Quantum free energy of scalar vibrations on the CdSO₄ net at T = 1/10

The infinite CdSO₄ net has sites A and B in each cell (r₁,r₂,r₃). The bonds are A–A(0,1,0), A–B, A–B(0,0,−1), B–B(1,0,0) and their translates, where a bare letter means cell 0. Each site has one displacement u, with mass 2 on A and 1 on B and a pinning energy (1/2)u². Bonds have energy ½κ(u − u′)², with κ = 1 on every bond. With ħ and Boltzmann's constant 1, bound W, the excess of the quantum over the classical free energy per mode.

Bounds are rounded outwards (lower ones down, upper ones up), and the gaps between them come from the printed numbers.

W is the mean of g = T ln(sinh y/y), y = 5√x, over the eigenvalues x = ω² of D, the matrix of force constants with each row divided by the mass of its site. As a sum of T ln(1 + x/ν²) over Matsubara frequencies ν, g(x) has derivatives of alternating sign. The absolute entries of D map the site weights (1, 4) to (15/2, 30), at most 15/2 times as much, so x ≤ 15/2, and pinning gives x ≥ 1/2.

Site A has two springs to mass 2 and two springs to mass 1, so Dᵢᵢ = 5/2 and (D²)ᵢᵢ = (5/2)² + 2×1/4 + 2×1/2 = 31/4.
Site B has two springs to mass 2 and two springs to mass 1, so Dᵢᵢ = 5 and (D²)ᵢᵢ = 5² + 2×1/2 + 2×1 = 28.

For k = 0, 1, …, the moments mₖ = ⟨xᵏ⟩ begin 1, 15/4, 143/8, 1575/16, 18835/32, 236475/64, 3061637/128, 40468065/256. The means of (15/2 − x)xᵏ begin 15/4, 41/4, 285/8, 2395/16, 23025/32, 30343/8. Those of (x − 1/2)xᵏ begin 13/4, 16, 179/2, 4315/8, 27205/8, 1412581/64, and with both factors 67/8, 61/2, 1055/8, 10315/16.

A Gauss, Radau or Lobatto rule replaces the spectrum by a few weighted nodes with the same moments up to order K, fixing none, one or both ends of x's range as nodes. The others are the roots of a polynomial that is orthogonal under the weight which vanishes at those ends. The rule integrates a Hermite interpolant of g, whose remainder has one sign, so rules with a node at 1/2 give lower bounds and the others upper bounds.
K = 1: Lobatto gives (15/28) g(1/2) + (13/28) g(15/2) ≈ 0.0846 + 0.4821, so W ≥ 0.566.
   Gauss gives g(15/4), so W ≤ 0.672.
K = 2: Radau gives (61/230) g(1/2) + (169/230) g(64/13) ≈ 0.042 + 0.587, so W ≥ 0.629.
   Radau gives (225/286) g(41/15) + (61/286) g(15/2) ≈ 0.4296 + 0.2215, so W ≤ 0.652.
K = 3: Lobatto gives (913/5894) g(1/2) + 0.69091 g(244/67) + (558/3619) g(15/2) ≈ 0.02445 + 0.45551 + 0.16009, so W ≥ 0.6400.
   Gauss, from the roots of 122x² − 1005x + 1588, gives 0.592812 g(2.13176) + 0.40719 g(6.1059) ≈ 0.27383 + 0.37249, so W ≤ 0.6464.
K = 4: Radau, from the roots of 1116x² − 10271x + 19832, gives 0.084421 g(1/2) + 0.59474 g(2.756) + 0.32084 g(6.447) ≈ 0.0133 + 0.3266 + 0.3035, so W ≥ 0.6434.
   Radau, from the roots of 1826x² − 12555x + 16970, gives 0.4789 g(1.849) + 0.42204 g(5.0269) + 0.09908 g(15/2) ≈ 0.2006 + 0.3419 + 0.1029, so W ≤ 0.6454.
K = 5: Lobatto, from the roots of 22298x² − 176265x + 290810, gives 0.053635 g(1/2) + 0.5252226 g(2.346198) + 0.343937 g(5.55877) + 0.0772054 g(15/2) ≈ 0.008467 + 0.258917 + 0.296757 + 0.080163, so W ≥ 0.64430.
   Gauss, from the roots of 20228x³ − 249000x² + 886835x − 865950, gives 0.3644347 g(1.60655) + 0.4016468 g(3.94006) + 0.2339185 g(6.76306) ≈ 0.13841 + 0.27861 + 0.22794, so W ≤ 0.64496.
K = 6: Radau, from the roots of 1929016x³ − 25660596x² + 102196771x − 116611692, gives 0.03026 g(1/2) + 0.43194 g(1.9752) + 0.336579 g(4.45061) + 0.20122 g(6.8766) ≈ 0.00478 + 0.18937 + 0.25240 + 0.19810, so W ≥ 0.64465.
   Radau, from the roots of 834000x³ − 9221798x² + 29382765x − 25996310, gives 0.300729 g(1.48074) + 0.39131 g(3.4183) + 0.255351 g(6.15831) + 0.052608 g(15/2) ≈ 0.107824 + 0.247588 + 0.234833 + 0.054623, so W ≤ 0.64487.

Gaps are relative to the last row's midpoint, W ≈ 0.645, and some odd K are skipped.
K | W ≥ | W ≤ | gap/W
6 | 0.64465 | 0.64487 | 0.034%
7 | 0.644741 | 0.644826 | 0.013%
8 | 0.644783 | 0.644814 | 0.0048%
10 | 0.6448012 | 0.6448063 | 0.00079%
12 | 0.64480395 | 0.64480486 | 0.00014%
13 | 0.64480429 | 0.64480469 | 6.2×10⁻⁵%
These rules and 16 exact moments took 0.1 s. The Wigner–Kirkwood series begins 25/16 − 3575/576 + 15625/288 − 58859375/96768 ≈ −558.6, with growing terms. At K = 8, knowing only x ≤ 15 gives W ≤ 0.644821, and having no ceiling W ≤ 0.644826, which multiply the gap by 1.2 and 1.4. A floor of 0 in place of 1/2 gives W ≥ 0.644747, which multiplies it by 2.2.

Doubling the mass of every A changes the moments to 1, 25/8, 475/32, 10675/128, 257347/512, …, and K = 13 then gives 0.5496867 ≤ W′ ≤ 0.5496889. The reduced isotopic partition-function ratio r per A has ln r = 2(W − W′)/T, so 1.902307 ≤ ln r ≤ 1.902360, where Bigeleisen and Mayer's first-order formula gives 5.21.